Lattice gas on the hyperkagome lattice, with V₁, V₂, V₂′ and W

The infinite hyperkagome lattice has sites (1,−1,−1), (2,0,−1), (−1,1,−1), (1,0,0), (0,1,0), (−1,2,0), (−1,−1,1), (0,0,1), (2,2,1), (0,−1,2), (2,1,2), (1,2,2), repeated with periods (4,0,0), (0,4,0) and (0,0,4), with metric R² = x² + y² + z². Each site has an occupation n = 0 or 1, and H = Σ V nᵢnⱼ + Σ W nᵢnⱼnₖ, counting each pair once, with couplings labelled by symmetry class. W acts on every image of the equilateral triangle (1,0,0), (0,1,0), (0,0,1) (2/3 per site).

class | R² | example | pairs per site
1 | 2 | (1,0,0) to (0,1,0) | 2
2 | 6 | (2,0,−1) to (0,1,0) | 2
2′ | 6 | (1,0,0) to (−1,−1,1) | 1

Bound the least energy per site E₀ at each density θ from 0 to 1/2, for (V₁, V₂, V₂′, W) = (12, 4, 10, −5).

With spatial averages θ = ⟨n⟩, P = ⟨nᵢnⱼ⟩ and T = ⟨nᵢnⱼnₖ⟩, the energy per site is E = 2V₁P₁ + 2V₂P₂ + V₂′P₂′ + (2/3)WT. An inequality that holds in every state of a small cluster can be averaged over all the cluster's symmetry images. That makes it a linear constraint on these moments in any configuration, periodic or not. Below, a, b, c, … are the values on a cluster's sites, in order, and brackets give the classes of their pairs. Coexisting domains of two structures attain the chord between their points (θ, E). Kanamori's method proves a chord to be E₀ by writing E minus the chord as a sum of nonnegative terms.

For (12, 4, 10, −5), E = 24P₁ + 8P₂ + 10P₂′ − (10/3)T. A search of periodic cells suggests these structures, with moments (θ, P₁, P₂, P₂′, T):
I: the empty lattice; (0, 0, 0, 0, 0); E = 0
II: particles only where x − y + z ≡ 3 mod 4 (12-site cell, space group R32); (1/4, 0, 0, 0, 0); E = 0
III: particles only at (2,0,−1), (1,0,0), (0,0,1), (−2,2,1), (2,2,1), (−1,3,1), (2,1,2), (2,0,3), (0,0,5), with periods (4,4,0), (4,0,4), (0,4,4) (24-site cell, space group R32); (3/8, 1/8, 0, 0, 0); E = 3
IV: particles only at (1,0,−8), (3,2,−8), (2,2,−7), (1,2,−6), (2,0,−5), (1,0,−4), (0,0,−3), (2,2,−3), (2,1,−2), (2,0,−1), (0,1,0), (0,0,1), (2,1,2), (0,3,2), (3,1,3), (0,1,4), (3,3,5), (0,3,6), (3,1,7), (1,3,7), (3,2,8), (3,3,9), (1,2,10), (1,3,11), with periods (4,0,0), (0,4,0), (0,0,20) (60-site cell, space group P4₁2₁2); (2/5, 2/15, 1/15, 0, 0); E = 56/15
V: particles only where y ≡ 1 mod 2 (12-site cell, space group C222₁); (1/2, 1/6, 1/6, 1/6, 0); E = 7

On the equilateral triangle a (1,0,0), b (0,1,0), c (0,0,1) [all pairs in class 1; abc in T], ⟨ab(1−c) + ac(1−b) + bc(1−a)⟩ = 3P₁ − 3T, so L₁ = P₁ − T ≥ 0.
Chord I–II is exact, as E = (10/3)L₁ + (62/3)P₁ + 8P₂ + 10P₂′ ≥ 0.
On the tetrahedron a (1,0,0), b (0,1,0), c (−1,−1,1), d (0,0,1) [ab, ad, bd, cd in class 1; bc in 2; ac in 2′; abd in T], L₂ = ⟨acd + abc + bcd(1−a) + (1−a)(1−b)(1−c)(1−d)⟩ = 1 − 4θ + 4P₁ + P₂ + P₂′ − T ≥ 0.
Chord II–III is exact, as E − (24θ − 6) = 6L₂ + 2P₂ + 4P₂′ + (8/3)T ≥ 0.
On (1,0,0), (0,1,0), (−1,−1,1) [ab in 1; bc in 2; ac in 2′], the integer N = a+b+c has ⟨N⟩ = 3θ and ⟨N²⟩ = 3θ + 2P₁ + 2P₂ + 2P₂′, so (N−1)(N−2) ≥ 0 gives L₃ = 1 − 3θ + P₁ + P₂ + P₂′ ≥ 0.
Chord III–IV is exact, as E − ((88/3)θ − 8) = (16/3)L₂ + (8/3)L₃ + 2P₂′ + 2T ≥ 0.
On (1,−1,−1), (1,0,0), (0,1,0) [ab, bc in 1; ac in 2′], (a+b+c−1)(a+b+c−2) ≥ 0 gives L₄ = 1 − 3θ + 2P₁ + P₂′ ≥ 0.
Chord IV–V is not proved: E − ((98/3)θ − 66/7) = (92/21)L₂ + (76/21)L₃ + (10/7)L₄ + (4/7)P₂′ + (22/21)T ≥ 0 falls 2/21 short, at moments (3/7, 1/7, 1/7, 0, 0) for which no structure was found.

So at chemical potential μ the ground state has θ = 1/4 for 0 < μ < 24 and θ = 3/8 for 24 < μ < 88/3. This leaves out the structures next to an unproved chord. A linear program at fixed θ also bounds E₀, starting from the range that the one-site moment leaves each term alone (Fréchet's inequalities). The table gives its bound at the θ of II, III, IV and V as larger clusters are admitted, and the worst gap there, relative to the 37/12 by which V beats a random arrangement with the same θ, which has E = 121/12.

θ | 1/4 | 3/8 | 2/5 | 1/2 | gap
each term alone (Fréchet) | −5/6 | −5/4 | −4/3 | −5/3 | 281%
plus L on ≤ 3 sites | 0 | 5/4 | 2 | 5 | 65%
plus L on ≤ 4 sites | 0 | 3 | 56/15 | 7 | 0

The searches whose results were kept took 0.2 s, with candidate clusters and inequalities already listed.